Certified correlations of the spin-(½, 1) Heisenberg chain with four-spin exchange

Each cell n ∈ ℤ has spins aₙ and bₙ of lengths ½ and 1 (ħ = 1), and

H = Σₙ [aₙ·bₙ + bₙ·aₙ₊₁ − 0.5 [(aₙ·bₙ)(aₙ₊₁·bₙ₊₁) + (bₙ·aₙ₊₁)(bₙ₊₁·aₙ₊₂)]].

Bound the mean of O = aₙ·bₙ₊₁, averaged over n, in every ground state, and then other correlations.

Bounds are rounded outwards (lower ones down, upper ones up). Widths come from the printed bounds.

The spectrum of O runs from −1 to 0.5. A matrix-product state of bond dimension χ = 48 has energy at most U = −2.0238 per cell. A ground state of H is a trial state for H + tΣₙO, so if that operator's energy is at least L(t), then t⟨O⟩ ≥ L(t) − U.

For t = 1, that operator is the sum of the translates of

K = 1.25 a₂·b₂ − 0.25 a₃·b₃ + 1.25 b₁·a₂ − 0.25 b₂·a₃ − 0.5 (a₂·b₂)(a₃·b₃) − 0.5 (b₁·a₂)(b₂·a₃) + a₂·b₃.

The lowest sectors of K begin at −2.010 for total spin 1, −2.5404 for 2 and −2.232 for 3. So ⟨O⟩ ≥ (−2.541 + 2.0238)/1 ≥ −0.518.

For t = −0.25, take

K = 0.24 a₂·b₂ + 1.02 a₃·b₃ − 0.26 a₄·b₄ − 0.41 b₁·a₂ + 1.03 b₂·a₃ + 0.38 b₃·a₄ + 0.18 (a₂·b₂)(a₃·b₃) − 0.68 (a₃·b₃)(a₄·b₄) − 0.66 (b₁·a₂)(b₂·a₃) + 0.16 (b₂·a₃)(b₃·a₄) − 0.1 a₂·b₃ − 0.15 a₃·b₄.

The lowest sectors of K begin at −1.961 for total spin ½, −1.9630 for 3/2 and −1.9629 for 5/2. So ⟨O⟩ ≤ (−1.963 + 2.0238)/(−0.25) ≤ −0.243.

Averaged over translations, any state's density matrix on the consecutive sites a₁, b₁, a₂, b₂, a₃, b₃, a₄, b₄, a₅ (written a₁…a₅) has equal marginals on its first and last seven spins. Minimizing the energy over all such matrices, at round values of t picked with hindsight from the optimization below, gives:

t | L(t) | ⟨O⟩
−0.2 | −1.9663 | ≤ −0.287
−0.1 | −1.9949 | ≤ −0.289
−0.05 | −2.0102 | ≤ −0.272
0.05 | −2.0424 | ≥ −0.372
0.1 | −2.0593 | ≥ −0.355
0.2 | −2.0951 | ≥ −0.357

With t optimized for each side, and shown rounded, the interval closes as follows. Each row rests on separate certificates, which are not printed. Widths are fractions of the operator's spectral range.

best cluster tried of each length, by L(0) | L(0) | best t (lower, upper) | ⟨O⟩ | width | time
b₁…b₃ | −2.071 | 0.636, −0.52 | −0.490 to −0.178 | 21% | 0.1 s
a₁…b₃ | −2.052 | 0.54, −0.329 | −0.481 to −0.249 | 15% | 0.2 s
b₁…b₄ | −2.0304 | 0.23, −0.21 | −0.387 to −0.273 | 7.6% | 0.3 s
a₁…b₄ | −2.0299 | 0.229, −0.22 | −0.386 to −0.277 | 7.3% | 0.7 s
a₁…a₅ | −2.0260 | 0.135, −0.13 | −0.354 to −0.290 | 4.3% | 5 s

Without any U, a₁…a₅ allows −1 to 0.5; with U = −1.24999 (χ = 1), −0.859 to 0.481; with U = −1.994 (χ = 2), −0.444 to −0.196; with U = −2.02239 (χ = 4), −0.363 to −0.281.

The same method bounds other means. The last two columns, from the density matrix that gives L(0) and from the trial state, are uncertified.

operator | spectral range | proved on a₁…a₅ | width | at L(0) | trial state
aₙ·bₙ | 1.5 | −0.757 to −0.683 | 4.9% | −0.721 | −0.721
(aₙ·bₙ)(aₙ₊₁·bₙ₊₁) | 1.5 | 0.535 to 0.632 | 6.5% | 0.584 | 0.582
aₙ·aₙ₊₁ | 1 | 0.170 to 0.190 | 2.0% | 0.181 | 0.178
bₙ·bₙ₊₁ | 3 | 0.832 to 0.875 | 1.4% | 0.854 | 0.850
aₙ·bₙ₊₁ | 1.5 | −0.354 to −0.290 | 4.3% | −0.322 | −0.314
aₙ·aₙ₊₂ | 1 | 0.100 to 0.138 | 3.8% | 0.119 | 0.111
bₙ·bₙ₊₂ | 3 | 0.673 to 0.756 | 2.8% | 0.716 | 0.691
aₙ·bₙ₊₂ | 1.5 | −0.330 to −0.231 | 6.6% | −0.285 | −0.256
aₙ·aₙ₊₃ | 1 | 0.063 to 0.149 | 8.6% | 0.116 | 0.093

These averages over n have consequences. The spins aₙ and bₙ are entangled for at least some n, as −0.683 < −0.5, the limit for separable states.